A lower bound worked in full for FPN with P–F at 2.7 Å, (3e, 3o)

The model geometry is Cs, with these bond lengths in Å: P–N 1.57; P–F 1.61. Angle: F–P–N 108°. From there P–F is set to 2.7 Å, the pieces moving rigidly. H is the Coulomb Hamiltonian of 3 electrons in the 3 natural orbitals of a ²A′ CASSCF/def2-SVP solution, with 14 inner orbitals (11 a′, 3 a″) kept full.

Orbitals (Cs labels; main atomic weights):
1 (a′): in-plane π(P–N); N 2p 50%, P 3p 47%
2 (a′): F 2p
3 (a′): in-plane π*(P–N); P 3p 52%, N 2p 47%

With E_pq = Σ_σ a†_pσ a_qσ, and leaving out the constant energy of the nuclei and inner orbitals, H = Σ h_pq E_pq + ½ Σ (pq|rs)(E_pq E_rs − δ_qr E_ps). The integrals below, rounded to whole millihartrees (mEh), define this finite model, whose lower bounds say nothing about the continuum. Those not related to them by permutation symmetry are zero.
h₁₁ = −1054, h₂₂ = −1197, h₃₃ = −811, h₁₂ = 40, h₁₃ = 44, h₂₃ = 10
(11|11) = 432, (22|22) = 910, (33|33) = 446, (11|22) = 198, (11|33) = 428, (22|33) = 201
(12|12) = 17, (13|13) = 140, (23|23) = 12
(11|12) = 37, (11|13) = −67, (11|23) = −25, (12|13) = −22, (12|22) = −87, (12|23) = −13, (12|33) = 35, (13|22) = 16, (13|23) = 23, (13|33) = −67, (22|23) = 72, (23|33) = −26

Enclose its lowest doublet energy E by a trial state and a certificate short enough to check.

Energy bounds are rounded outwards (lower ones down, upper ones up), and floors on eigenvalues and the certificate's constant are rounded down. Gaps come from the printed energies.

The determinant Φ with occupations |210⟩ has E₀ = 2h₁₁ + h₂₂ + (11|11) + 2(11|22) − (12|12) = −2494. These orthogonal functions have its spin:
E₃₁²Φ/2, with coupling to Φ (13|13) = 140, lies −2h₁₁ + 2h₃₃ − (11|11) + (33|33) − 2(11|22) + 2(22|33) + (12|12) − (23|23) = 511 above it
E₂₁E₃₁Φ, with coupling to Φ (12|13) = −22, lies −2h₁₁ + h₂₂ + h₃₃ − (11|11) + (22|22) − 2(11|22) + 2(22|33) + (12|12) − (23|23) = 589 above it
E₃₁E₃₂Φ, with coupling to Φ (13|23) = 23
E₃₂E₂₁Φ, with squared norm 2 and coupling to Φ h₁₃ + (11|13) + (12|23) + (13|22) = −20
On Φ and these, H − E₀ has the lower triangle [0; 140, 511; −22, 56, 589; 23, −87, 13, 980; −20, 19, 58, −60, 385]. The coefficients 1, −0.27, 0.06, −0.04, 0.04 give E ≤ −2494 − 43.8197/1.0813 ≤ −2534.52. Full CI, which is numerically exact, gives E ≤ −2535.278, so the correlation energy E₀ − E is 41.278 mEh.

On 3 electrons, H is a sum over pairs of K = (h + h′)/2 + v, where h and h′ act on the pair's two electrons and v is their repulsion. A doublet has on average 1.5 singlet and 1.5 triplet pairs. Each costs at least K's lowest eigenvalue for its spin (the D condition). The normalized pair 11 has 2×(−1054)/2 + 432 = −622.0, and 12 has (−1054 − 1197)/2 + 198 ± 17. Here are K's blocks, as rounded lower triangles, each with a floor on its eigenvalues that was proved by exact elimination.
Singlet 11, 12, 13, 22, 23, 33: [−622.0; 80.6, −910.5; −63.6, −42.0, −364.5; 17.0, −94.8, −18.4, −287.0; −31.1, 25.0, 78.0, 108.9, −791.0; 140.0, 32.5, −63.6, 12.0, −29.7, −365.0] ≥ −964.5
Triplet 12, 13, 23: [−944.5; 2.0, −644.5; −51.0, 32.0, −815.0] ≥ −962.7
So E ≥ −1.5×964.5 − 1.5×962.7 = −2890.8, a gap of 861% of the correlation energy.

Holes give the Q condition. The full shell has the Fock elements F₁₁ = −1054 + 432 + 2×198 − 17 + 2×428 − 140 = 473, F₂₂ = −1197 + 910 + 2×198 − 17 + 2×201 − 12 = 482, F₃₃ = −811 + 446 + 2×428 − 140 + 2×201 − 12 = 741, F₁₂ = 37, F₁₃ = −45 and F₂₃ = 28, and the energy tr(h + F) = −1366. Its 3 holes have −F for h and the same repulsion, and form 1.5 singlet and 1.5 triplet pairs.
Singlet 11, 12, 13, 22, 23, 33: [−41.0; 26.2, −262.5; −62.9, −61.0, −39.0; 17.0, −149.2, −18.4, 428.0; −31.1, 25.5, 39.5, 82.0, −398.5; 140.0, 32.5, −62.9, 12.0, −56.6, −295.0] ≥ −450.2
Triplet 12, 13, 23: [−296.5; −17.0, −319.0; −51.5, −6.5, −422.5] ≥ −442.1
So E ≥ −1366 − 1.5×450.2 − 1.5×442.1 ≥ −2704.5, a gap of 410%.

Subtracting squares first does better. Let γ_pq = ⟨E_pq⟩ and Γ_pq,rs = Σ_στ ⟨a†_pσ a†_qτ a_sτ a_rσ⟩ = Γ_qp,sr = Γ_rs,pq in a real state, so that ⟨H⟩ = Σ h_pq γ_pq + ½ Σ (pr|qs) Γ_pq,rs. ‖B‖² is ⟨B†B⟩ summed over any spin components, and P†_pq = a†_p↑a†_q↓ + a†_q↑a†_p↓ (one term if p = q).
s₁ = ‖P†₂₂ − 0.19P†₁₂ + 0.02P†₂₃‖² = 1.073 − 0.0361γ₁₁ − 1.0365γ₂₂ − 0.0004γ₃₃ + 0.38γ₁₂ + 0.0076γ₁₃ − 0.04γ₂₃ + 0.0361Γ₁₂,₁₂ + 0.0361Γ₁₂,₂₁ + 0.5Γ₂₂,₂₂ + 0.0004Γ₂₃,₂₃ + 0.0004Γ₂₃,₃₂ − 0.38Γ₁₂,₂₂ − 0.0076Γ₁₂,₂₃ − 0.0076Γ₁₂,₃₂ + 0.04Γ₂₂,₂₃
s₂ = ‖P†₁₁ − 0.68P†₁₃ + 0.41P†₂₂ + 0.28P†₃₃‖² = 2.1713 − 1.4624γ₁₁ − 0.1681γ₂₂ − 0.5408γ₃₃ + 1.7408γ₁₃ + 0.5Γ₁₁,₁₁ + 0.4624Γ₁₃,₁₃ + 0.4624Γ₁₃,₃₁ + 0.08405Γ₂₂,₂₂ + 0.0392Γ₃₃,₃₃ − 1.36Γ₁₁,₁₃ + 0.41Γ₁₁,₂₂ + 0.28Γ₁₁,₃₃ − 0.5576Γ₁₃,₂₂ − 0.3808Γ₁₃,₃₃ + 0.1148Γ₂₂,₃₃
s₃ = ‖P†₁₁ + 0.29P†₁₂ + 0.28P†₃₃ − 0.13P†₂₃‖² = 1.2804 − 1.0841γ₁₁ − 0.101γ₂₂ − 0.0953γ₃₃ − 0.58γ₁₂ + 0.0754γ₁₃ + 0.0728γ₂₃ + 0.5Γ₁₁,₁₁ + 0.0841Γ₁₂,₁₂ + 0.0841Γ₁₂,₂₁ + 0.0169Γ₂₃,₂₃ + 0.0169Γ₂₃,₃₂ + 0.0392Γ₃₃,₃₃ + 0.58Γ₁₁,₁₂ − 0.26Γ₁₁,₂₃ + 0.28Γ₁₁,₃₃ − 0.0754Γ₁₂,₂₃ − 0.0754Γ₁₂,₃₂ + 0.1624Γ₁₂,₃₃ − 0.0728Γ₂₃,₃₃
s₄ = ‖P†₂₂ − 0.36P†₁₁ − 0.1P†₃₃ + 0.03P†₁₃‖² = 1.1414 − 0.1305γ₁₁ − γ₂₂ − 0.0109γ₃₃ + 0.0276γ₁₃ + 0.0648Γ₁₁,₁₁ + 0.0009Γ₁₃,₁₃ + 0.0009Γ₁₃,₃₁ + 0.5Γ₂₂,₂₂ + 0.005Γ₃₃,₃₃ − 0.0216Γ₁₁,₁₃ − 0.36Γ₁₁,₂₂ + 0.036Γ₁₁,₃₃ + 0.06Γ₁₃,₂₂ − 0.006Γ₁₃,₃₃ − 0.1Γ₂₂,₃₃

In ⟨H⟩ − 365.2s₁ − 109.8s₂ − 128.1s₃ − 64.5s₄, these coefficients change:
constant: −1.073×365.2 − 2.1713×109.8 − 1.2804×128.1 − 1.1414×64.5 ≥ −867.91
γ₁₁: −1054 + 0.0361×365.2 + 1.4624×109.8 + 1.0841×128.1 + 0.1305×64.5 ≈ −732.95
γ₂₂: −1197 + 1.0365×365.2 + 0.1681×109.8 + 0.101×128.1 + 64.5 ≈ −722.57
γ₃₃: −811 + 0.0004×365.2 + 0.5408×109.8 + 0.0953×128.1 + 0.0109×64.5 ≈ −738.56
γ₁₂: 80 − 0.38×365.2 + 0.58×128.1 ≈ 15.52
γ₁₃: 88 − 0.0076×365.2 − 1.7408×109.8 − 0.0754×128.1 − 0.0276×64.5 ≈ −117.35
γ₂₃: 20 + 0.04×365.2 − 0.0728×128.1 ≈ 25.28
Γ₁₁,₁₁: 216 − 0.5×109.8 − 0.5×128.1 − 0.0648×64.5 ≈ 92.87
Γ₁₂,₁₂: 198 − 0.0361×365.2 − 0.0841×128.1 ≈ 174.04
Γ₁₂,₂₁: 17 − 0.0361×365.2 − 0.0841×128.1 ≈ −6.96
Γ₁₃,₁₃: 428 − 0.4624×109.8 − 0.0009×64.5 ≈ 377.17
Γ₁₃,₃₁: 140 − 0.4624×109.8 − 0.0009×64.5 ≈ 89.17
Γ₂₂,₂₂: 455 − 0.5×365.2 − 0.08405×109.8 − 0.5×64.5 ≈ 230.92
Γ₂₃,₂₃: 201 − 0.0004×365.2 − 0.0169×128.1 ≈ 198.69
Γ₂₃,₃₂: 12 − 0.0004×365.2 − 0.0169×128.1 ≈ 9.69
Γ₃₃,₃₃: 223 − 0.0392×109.8 − 0.0392×128.1 − 0.005×64.5 ≈ 213.35
Γ₁₁,₁₂: 74 − 0.58×128.1 ≈ −0.3
Γ₁₁,₁₃: −134 + 1.36×109.8 + 0.0216×64.5 ≈ 16.72
Γ₁₁,₂₂: 17 − 0.41×109.8 + 0.36×64.5 ≈ −4.8
Γ₁₁,₂₃: −44 + 0.26×128.1 ≈ −10.69
Γ₁₁,₃₃: 140 − 0.28×109.8 − 0.28×128.1 − 0.036×64.5 ≈ 71.07
Γ₁₂,₂₂: −174 + 0.38×365.2 ≈ −35.22
Γ₁₂,₂₃: −26 + 0.0076×365.2 + 0.0754×128.1 ≈ −13.57
Γ₁₂,₃₂: 32 + 0.0076×365.2 + 0.0754×128.1 ≈ 44.43
Γ₁₂,₃₃: 46 − 0.1624×128.1 ≈ 25.2
Γ₁₃,₂₂: −26 + 0.5576×109.8 − 0.06×64.5 ≈ 31.35
Γ₁₃,₃₃: −134 + 0.3808×109.8 + 0.006×64.5 ≈ −91.8
Γ₂₂,₂₃: 144 − 0.04×365.2 ≈ 129.39
Γ₂₂,₃₃: 12 − 0.1148×109.8 + 0.1×64.5 ≈ 5.84
Γ₂₃,₃₃: −52 + 0.0728×128.1 ≈ −42.67
Sharing each, unrounded, among its equal moments gives new integrals, and a new K.
Singlet 11, 12, 13, 22, 23, 33: [−547.21; 5.28, −560.68; −29.67, −40.68, −269.42; −4.80, −19.42, 22.17, −260.73; −7.56, −13.90, 61.88, 100.43, −522.19; 71.07, 17.82, −106.40, 5.84, −21.24, −311.86] ≥ −567.23
Triplet 12, 13, 23: [−546.76; 3.32, −447.76; 0.34, 15.88, −541.57] ≥ −546.89
So E ≥ −867.91 − 1.5×567.23 − 1.5×546.89 = −2539.09, a gap of 9.2%, and with the short trial state −2539.09 ≤ E ≤ −2534.52.

What each square buys, with the weights optimized afresh each time:
square | E ≥ with those up to it | E ≥ with all but it
s₁ | −2608.2 | −2684.3
s₂ | −2557.1 | −2602.4
s₃ | −2554.1 | −2556.6
s₄ | −2539.1 | −2554.1

A semidefinite program over all squares of aa, a†a† and a†a (DQG) certifies −2535.521 (a gap of 0.59%, in 0.01 s). Adding T1 and T2′, the sums of two squares of cubic operators whose three-electron terms cancel, gives −2535.279 (exact but for rounding).